Frustrating spins 1/2 and 5/2 on a chain of three edge-sharing tetrahedra

Sites 1…5, 7, 8 have spin s = 1/2; site 6 has spin s = 5/2. H = Σ J Sᵢ·Sⱼ over 16 bonds:
J = 3 on 1–3, 1–4, 2–3, 2–4, 3–5, 4–5
J = 1 on 5–6, 6–7, 6–8
J = x on 1–2, 3–4, 3–6, 4–6, 5–7, 5–8, 7–8
As x rises from 0, bound the first point x* at which the ground state's total spin changes.

Bounds are rounded outwards (lower ones down, upper ones up), and the intercepts and slopes of the states' lines are rounded up. Percentages come from the printed bounds.

Write H = A + xB. For x ≤ 0, Lieb–Mattis applies to the sublattices {1,2,5,7,8} and {3,4,6}, of spins 5×1/2 = 5/2 and 2×1/2 + 5/2 = 7/2, so S = 1. Let E be the lowest energy with S = 1, and F that of the other 6 sectors. Certified diagonalization (<0.1 s) gives, at x = 0:
S | multiplets | energy ≥ | slope ⟨B⟩ ≤
0 | 6 | −7.954 | −0.212
1 | 21 | −12.240 | 2.569
2 | 35 | −10.896 | 1.698
3 | 35 | −8.349 | 1.663
4 | 21 | −4.799 | 1.593
The 2 sectors left out have energy ≥ 0.130.

Split B into solvable pieces, with S(…) summing spins:
  0.5 S(3,4,6)² ≥ 0.5×(3/2)×(5/2) = 1.875
  0.5 S(5,7,8)² ≥ 0.5×(1/2)×(3/2) = 0.375
  S₁·S₂ ≥ −(1/2)×(1/2 + 1) = −0.75
Subtract the squares' s(s+1) terms, 2.5×0.75 + 0.5×8.75 = 6.25. So B ≥ 1.875 + 0.375 − 0.75 − 6.25 = −4.75. By Weyl, F ≥ −10.896 − 4.75x while E's state at x = 0 gives E ≤ −12.239 + 2.569x, so x* ≥ 1.343/7.319 ≥ 0.183.

E and F are concave, so they lie above their chords and below their states' lines ⟨A⟩ + x⟨B⟩. The spin holds while one of E's lines is under F's chords, and has changed once one of F's lines is under E's chords. A coarse scan first finds the spin changed at x = 1, so start there.
x = 1: E ≥ −10.903 with line −10.802 − 0.1x, and F ≥ −11.278 (S = 2) with line −9.307 − 1.969x.
  −12.239 + 2.569x minus F's chord is −1.343 at 0 and 1.608 at 1, so x* ≥ 1×1.343/2.951 ≥ 0.45.
  −9.307 − 1.969x minus E's chord is 2.933 at 0 and −0.373 at 1, so x* ≤ 1×2.933/3.306 ≤ 0.89.
x = 0.7: E ≥ −10.999 with line −11.537 + 0.771x, and F ≥ −10.784 (S = 2) with line −9.903 − 1.257x.
  [0, 0.7] is safe: at worst, at 0.7, −10.997 < −10.784.
  −11.537 + 0.771x minus F's chord is −0.2133 at 0.7 and 0.512 at 1, so x* ≥ 0.7 + 0.3×0.2133/0.7253 ≥ 0.788.
  −9.903 − 1.257x minus E's chord is 0.2161 at 0.7 and −0.257 at 1, so x* ≤ 0.7 + 0.3×0.2161/0.4731 ≤ 0.838.
x = 0.85: E ≥ −10.918 with line −11.181 + 0.311x, and F ≥ −11.004 (S = 2) with line −9.594 − 1.658x.
  −11.181 + 0.311x minus F's chord is −0.1793 at 0.7 and 0.08735 at 0.85, so x* ≥ 0.7 + 0.15×0.1793/0.26665 ≥ 0.800.
  −9.594 − 1.658x minus E's chord is 0.2444 at 0.7 and −0.0853 at 0.85, so x* ≤ 0.7 + 0.15×0.2444/0.3297 ≤ 0.812.
x = 0.805: E ≥ −10.9349 with line −11.2926 + 0.4445x, and F ≥ −10.9318 (S = 2) with line −9.6848 − 1.5489x.
  [0.7, 0.805] is safe: at worst, at 0.805, −10.934 < −10.932.
  −11.2926 + 0.4445x minus F's chord is −0.0029775 at 0.805 and 0.089225 at 0.85, so x* ≥ 0.805 + 0.045×0.0029775/0.0922025 ≥ 0.8064.
  −9.6848 − 1.5489x minus E's chord is 0.0032355 at 0.805 and −0.083365 at 0.85, so x* ≤ 0.805 + 0.045×0.0032355/0.0866005 ≤ 0.8067.

So 0.8064 ≤ x* ≤ 0.8067. The width is 0.037% of the lower end, and Weyl's bound reached 23% of that end. To first order in x, S = 0 would cross at (−7.954 + 12.24)/(2.569 + 0.212) ≈ 1.54. Classical spins start to cant near 0.256. Further diagonalization finds a ground state with S = 2 at x = 0.809, 1, 1.5 and 2; S = 1 at x = 3, 5 and 10.